Young-diagram inequalities for the SU(3) comb on a J₁–J₂ backbone

For each n ∈ ℤ, the sites aₙ and bₙ have three states (colours), P swaps two sites, and

H = Σₙ [P(aₙ, aₙ₊₁) + P(aₙ, bₙ) + 2 P(aₙ, aₙ₊₂)].

Bound the ground-state energy per cell, e, in exact rationals.

Bounds and percentage ranges are rounded outwards (lower ends down, upper ends up), but values after ≈ are rounded to the nearest. The gap and percentages come from the printed bounds.

Averaged over n, let x = ⟨P(aₙ, aₙ₊₁)⟩, y = ⟨P(aₙ, bₙ)⟩ and z = ⟨P(aₙ, aₙ₊₂)⟩, so that e = x + y + 2z. A block here is two groups of sites, with one coupling inside each and one between them. The sum P(A) of all swaps in a group equals Σ(column − row) over the boxes of its Young diagram, which has at most three rows and is written by row lengths. The swaps across are P(A; B) = P(A ∪ B) − P(A) − P(B), and α⊗β → γ gives the diagrams of A, B and A ∪ B. A block's lowest level is a linear inequality on the means, and a linear program combines these.

Single bonds give x ≥ −1, y ≥ −1 and z ≥ −1, so e ≥ −1 − 1 − 2 = −4. Such blocks of three gain nothing in x, y and z alone.

Blocks of four sites:
- P(a₁, a₄; a₂, a₃) is least for [11]⊗[2] → [211], at −2 + 1 − 1 = −2, tied with [2]⊗[11] → [211] and [2]⊗[2] → [22], so x + z ≥ −1 (the last optimum had −2).
- P(a₁, b₃, a₅; a₃) is least for [21]⊗[1] → [211], at −2 − 0 = −2, so y + 2z ≥ −2 (was −3).
Then e = (x + z) + (1/2)y + (1/2)(y + 2z) ≥ −1 − 1/2 − 1 = −5/2 = −2.5. An optimal point is x = −1/2, y = −1, z = −1/2.

Blocks of five sites:
- P(a₁, a₂, b₃, a₅; a₃) is least for [22]⊗[1] → [221], at −2 − 0 = −2, tied with [31]⊗[1] → [311], so x + y + 2z ≥ −2 (was −5/2).
Then e = (x + y + 2z) ≥ −2. An optimal point is x = −1/3, y = −1, z = −1/3. Such blocks of six gain nothing in x, y and z alone.

All two-group blocks of up to six among nine consecutive sites (ordered a₁, b₁, a₂, …), with 13 unknowns, stay at −2.

From above, take products of antisymmetrized blocks. A swap is −1 inside one, and between blocks its mean is the chance of equal colours. Periods of 1, 2, 3 and 4 cells were searched.
- Single sites, repeated every three cells: give colour 1 to a₁, b₂, b₃, colour 2 to b₁, a₂ and colour 3 to a₃. Then x = 0, y = 0 and z = 0, so e ≤ 0.
- Pairs, repeated every three cells: antisymmetrize a₁a₃ in colours {1, 2}; give colour 1 to b₂ and colour 3 to b₁, a₂, b₃. Then x = (2×0 + 1/2)/3 = 1/6, y = 0 and z = (−1 + 2×0)/3 = −1/3, so e ≤ −1/2 = −0.5.
- Up to three sites, repeated every four cells: antisymmetrize a₂b₂a₄ in a singlet and a₃b₃a₅ in a singlet; give colour 1 to b₁, b₄. Then x = 1/3, y = (2×1/3 − 2×1)/4 = −1/3 and z = (2×1/3 − 2×1)/4 = −1/3, so e ≤ −2/3 ≈ −0.6667.

Numerically, weighted clusters of 9 sites certify e ≥ −1.779 (3 s), and a matrix-product state of bond dimension 32 certifies e ≤ −1.305 (2 s). The gap between the rational bounds −2 and −2/3 is 1.333, about 51% of the best upper bound's depth below the infinite-temperature energy of 4/3. By the numerical bounds, the rational lower bound's own error is 16 to 53% of that gap.

The matrix-product state has x = 0.013, y = −0.381 and z = −0.469 (uncertified).

With coupling J on the z bonds, e = x + y + Jz. Other blocks then matter too:
- P(a₁, b₂, a₃; a₂) is least for [21]⊗[1] → [211], at −2 − 0 = −2, so 2x + y ≥ −2.
- P(a₁, b₂, a₃, a₄; a₂) is least for [22]⊗[1] → [221], at −2 − 0 = −2, tied with [31]⊗[1] → [311], so 2x + y + z ≥ −2.
- P(a₁, a₂, b₃, a₄, a₅; a₃) is least for [32]⊗[1] → [321], at 0 − 2 = −2, tied with [41]⊗[1] → [411], so 2x + y + 2z ≥ −2.

J | optimal x, y, z | e ≥
0 to 1 | −1/2, −1, 0 | −3/2
1 to 2 | 0, −1, −1/2 | −1 − (1/2)J
2 to 4 | 0, 0, −1 | −J